50 bosons in a tilted double well with repulsion: bounds from sums of squares

50 bosons share two modes, with hopping 15, energy offset 5 and on-site interaction U = 1. S_z is half the population difference, and a constant is dropped. On the 51 states of S = 25, with [S_x, S_y] = iS_z,
H = S_z² − 30 S_x + 5 S_z.
Bound the lowest eigenvalue E.

Bounds are rounded outwards (lower ones down, upper ones up). Gaps and percentages come from the printed numbers, unless stated otherwise.

A coherent state along the unit vector n has ⟨S_x²⟩ = 612.5 n_x² + 12.5, so ⟨H⟩ = 612.5 n_z² − 750 n_x + 125 n_z + 12.5. At n = (√0.9964, 0, −0.06), E ≤ −741.44. At the unrounded minimum the curvatures of ⟨H⟩/S are 30.06 and 78.86, so harmonic fluctuations would lower its −741.454 by (√78.86 − √30.06)²/4, to −744.340 (uncertified). With m the projection on the unrounded best n, the states m = 24 and 23 lie 54.5 and 108 above m = 25, and |⟨25|H|23⟩| ≈ 17.4. Mixing m ≥ 23 gives E ≤ −744.199, m ≥ 21 gives E ≤ −744.401 and m ≥ 17 gives E ≤ −744.415.

Berezin–Lieb. H is an integral over coherent-state projectors, which resolve the identity, of a function found by S_x → 26 n_x and S_x² → 26·26.5 n_x² − 13. So E is at least that function's minimum on the sphere. The function is 689 n_z² − 780 n_x + 130 n_z − 13. Adding 392.73 (n² − 1) and completing squares, E ≥ −13 − 392.73 − 390²/392.73 − 65²/1081.73 ≥ −796.93.

Real squares. Adding 0.59 times the Casimir S_x² + S_y² + S_z² = 650 gives H + 383.5 = 0.59 S_x² + 0.59 S_y² + 1.59 S_z² − 30 S_x + 5 S_z. Completing each square, E ≥ −383.5 − 15²/0.59 − 2.5²/1.59 ≥ −768.79. Equality would need the sharp values S_x ≈ 25.4, S_y = 0 and S_z ≈ −1.57, against ΔS_y ΔS_z ≥ |⟨S_x⟩|/2 ≈ 12.7.

Complex squares are positive too, and bring in the commutators:
A = 0.583 S_x − 0.02 iS_y − 14.52, A†A = 0.339889 S_x² + 0.0004 S_y² − 16.93032 S_x + 0.01166 S_z + 210.8304,
B = 1.583 S_z − 0.96 iS_y + 2.49, B†B = 0.9216 S_y² + 2.505889 S_z² − 1.51968 S_x + 7.88334 S_z + 6.2001.
With 0.583 times the Casimir,
H + 378.95 = 0.583 S_x² + 0.583 S_y² + 1.583 S_z² − 30 S_x + 5 S_z = A†A/0.583 + B†B/1.583 + r S_y² − 14.52²/0.583 − 2.49²/1.583,
where r = 0.583 − 0.02²/0.583 − 0.96²/1.583 ≈ 0.00013 > 0. So E ≥ −378.95 − 14.52²/0.583 − 2.49²/1.583 ≥ −744.497.

Diagonalization gives E ≤ −744.41599, which is about 2.96 below the best coherent state's −741.454. Gaps are shares of that 2.96. The ground state's unrounded moments give ⟨A†A/0.583⟩ ≈ 0.076, ⟨B†B/1.583⟩ ≈ 0.0027 and ⟨r S_y²⟩ ≈ 0.0026. The harmonic estimate is too high by 2.6%. The best sums of squares of polynomials of degree d in the spin give these bounds, beside the (uncertified) moments of their dual solutions. Each row has its own certificate, which isn't printed, so d = 1 can beat the rounded squares above.
d | operators | E ≥ | gap | ⟨S_x²⟩ | ⟨S_y²⟩ | ⟨S_z²⟩ | ⟨S_x⟩ | ⟨S_z⟩ | time
1 | 4 | −744.49387 | 2.6% | 619.46 | 20.52 | 10.02 | 24.89 | −1.57 | 20 ms
2 | 9 | −744.41600 | 0.00034% | 619.64 | 20.23 | 10.13 | 24.89 | −1.57 | 60 ms
exact | – | −744.41600 | – | 619.64 | 20.23 | 10.13 | 24.89 | −1.57 | –

For other spins, with the linear terms multiplied by S/25, the energy, that scale and each method's gap are below. The row S = 25 uses the figures above, and the others unrounded ones.
S | E ≤ | scale | Berezin–Lieb | real squares | d = 1 | d = 2
6 | −41.13 | 0.695 | 1871% | 830% | 11% | ≤0.01%
25/2 | −183.72 | 1.47 | 1803% | 825% | 5.3% | ≤0.01%
25 | −744.41 | 2.96 | 1774% | 823% | 2.6% | 0.00034%
50 | −2996.66 | 5.94 | 1759% | 822% | 1.3% | ≤0.01%
100 | −12024.58 | 11.9 | 1751% | 822% | 0.65% | ≤0.01%